Weighted clusters for the spin-1/2 ring-exchange model on the diamond-decorated honeycomb lattice, J = (1, 1), K = 0.05

Spins 1/2 sit on the infinite honeycomb lattice with every bond replaced by a bonded pair of sites, each joined to both its ends. Its 2D cell has eight sites (A1, A2, B1 to B6), and B3(−1,0) is B3 shifted by (−1,0) cells. Each cell's 15 bonds form two symmetry classes:
class 1, J₁ = 1: A1–B1, A1–B2, A1–B3(−1,0), A1–B4(−1,0), A1–B5, A1–B6, A2–B1, A2–B2, A2–B3, A2–B4, A2–B5(0,1), A2–B6(0,1) (making a connected net)
class 2, J₂ = 1: B1–B2, B3–B4, B5–B6 (making dimers)
H = Σ J Sᵢ·Sⱼ + K Σ R counts each bond once, with K = 0.05 and ħ = 1. Each cell has a term R on the rings A1–B1–A2–B2, A1–B3(−1,0)–A2(−1,0)–B4(−1,0) and A1–B5–A2(0,−1)–B6. It is the cyclic permutation of the four spins plus its inverse. Bound the ground-state energy per site, e.

Bounds are rounded outwards (lower ones down, upper ones up). Gaps and percentages come from the printed numbers.

Let c₁, c₂ be the means of ⟨S·S⟩ over each class and r that of ⟨R⟩ over the rings. Then e = 1.5 c₁ + 0.375 c₂ + 0.01875 r. One bond has S·S = −3/4, 1/4 at total spin 0, 1, with levels −0.75, 0.25. R lies between −2 and 2. Term by term, e ≥ −(15/8) × 0.75 − (3/8) × 0.1 > −1.4438.

Any state bounds e from above. These repeat a unit along the given cell vectors, perhaps with commuting or disjoint gates on top, so that interval arithmetic can evaluate them on the infinite lattice.
optimized unit | repeated by | e ≤
eight unentangled spins | (1,0) (0,1) | −0.2812
one 16-site cluster | (1,0) (1,−2) | −0.4000
one 16-site cluster joined by three 4-site gates | (1,0) (1,−2) | −0.4000

For Anderson's cluster bound, spread one cell's total couplings, 12 for c₁, 3 for c₂ and 0.15 for r, over the matching terms in a cluster, to make an operator W. Averaged over its symmetry copies, ⟨W⟩ = 8e in the ground state, so e ≥ λ/8 for its lowest eigenvalue λ. The weights can be tuned, and other terms added with weights that cancel over equivalent places, since neither changes that average. These are six of 33 clusters tried with tuned weights, each the best trade-off of bound and simplicity in its size range, except V, picked as a weaker contrast:
I, B1 with its three neighbours and two further sites: B1, A1, B2, A2, B3, B5(0,1)
II, a triangle with its five neighbours: A2, B1, B2, A1, B3, B4, B5(0,1), B6(0,1)
III, A1 with its six neighbours and three further sites: A1, B1, B2, B5, B6, B3(−1,0), B4(−1,0), A2, A2(−1,0), A2(0,−1)
IV, a class-2 bond with its two neighbours and eight further sites: B1, B2, A1, A2, B3, B4, B5, B6, B3(−1,0), B4(−1,0), B5(0,1), B6(0,1)
V, a triangle with four of its five neighbours and six further sites: A2, B1, B2, B3, B4, B5(0,1), B6(0,1), A1(1,0), A1(0,1), B5(1,0), B6(1,0), B3(−1,1), B4(−1,1)
VI, a class-2 bond with its two neighbours and twelve further sites: B1, B2, A1, A2, B3, B4, B5, B6, B3(−1,0), B4(−1,0), B5(0,1), B6(0,1), A1(1,0), A1(0,1), A2(−1,0), A2(0,−1)

The table has certified lower bounds on e, with the number of free weights in brackets. The gap is from a row's best bound to the best trial state's energy, relative to 0.4047, that state's depth below the infinite-temperature energy 3/640.
cluster | sites | bonds by class | equal weights | tuned weights | added pair terms | added four-site terms | gap | seconds
I | 6 | 6+1 | −0.5447 | −0.4858 (4) | −0.4798 (5) | −0.4794 (7) | 20% | 0.1
II | 8 | 8+3 | −0.4938 | −0.4086 (3) | −0.4086 (5) | −0.4082 (24) | 2.0% | 0.3
III | 10 | 12+3 | −0.4879 | −0.4069 (1) | none free | none free | 1.7% | 0.3
IV | 12 | 12+5 | −0.4233 | −0.4028 (2) | −0.4028 (4) | −0.4026 (23) | 0.64% | 1
V | 13 | 14+5 | −0.4751 | −0.4068 (5) | −0.4053 (11) | not run | 1.3% | 1
VI | 16 | 20+5 | −0.4760 | −0.4012 (4) | −0.4006 (10) | not run | 0.15% | 14
On VI, tuned weights close 98% of the gap from −0.4760 and added pair terms 0.79%. The 12 sites of IV beat the 13 of V by 0.0027.

Number the sites of IV from 1 to 12. Each row's terms share its weight evenly.
for | terms | equal weight | mean in a ground state of that W | tuned weight
c₁ | 1–3, 1–4, 2–3, 2–4 | 4 | −0.370 | 4.8
c₁ | 3–7, 3–8, 3–9, 3–10, 4–5, 4–6, 4–11, 4–12 | 8 | −0.111 | 7.2
c₂ | 1–2 | 0.6 | 0.250 | 1.13
c₂ | 5–6, 7–8, 9–10, 11–12 | 2.4 | −0.500 | 1.87
r | 3–1–4–2 | 0.15 | 0.223 | 0.15
Equal weights let c₁ be −0.370 on 1–3 but −0.111 on the equivalent 3–7. Tuning gives these two terms the weights 1.2 and 0.90, and both means become −0.167 in a mixture of the tuned W's lowest states. For total Sᶻ = 0, 1, 2, 3, 4, W's lowest levels are −3.2227, −3.2210, −3.2210, −3.2047, −3.1920, and no other sector goes below the least of them. With these rounded weights, interval Cholesky factorization proves W ≥ −3.2227, so e ≥ −0.4029. The table's −0.4028 comes from a separate certificate, with the weights tuned to seven decimals.

The best lower bound is the table's entry for VI with added pair terms, whose certificate isn't printed. So −0.4006 ≤ e ≤ −0.4000. Diagonalizing 16 sites with periods (1,0) (1,−2) gives an uncertified −0.4077, which the lower bound rules out for the infinite lattice.

Retuning cluster IV, without added terms, at other values of K gives these bounds, beside its uncertified means:
K | e ≥ | c₁ | c₂ | r
−0.55 | −0.6198 | −0.24 | 0.25 | 1.72
−0.35 | −0.5133 | −0.21 | −0.18 | 1.04
−0.15 | −0.4392 | −0.25 | −0.07 | 0.76
0.25 | −0.4688 | 0.00 | −0.75 | −2.00
0.45 | −0.6188 | 0.00 | −0.75 | −2.00
0.85 | −0.9188 | 0.00 | −0.75 | −2.00
Used as a trial state at another K, the original ground state has energy e + (0.375 r)(K − 0.05), which can't be below that row's bound. Since e ≤ −0.4000, K = 0.25 gives r ≥ (−0.4688 + 0.4000)/0.075 ≥ −0.918 and K = −0.15 gives r ≤ (−0.4392 + 0.4000)/(−0.075) ≤ 0.523.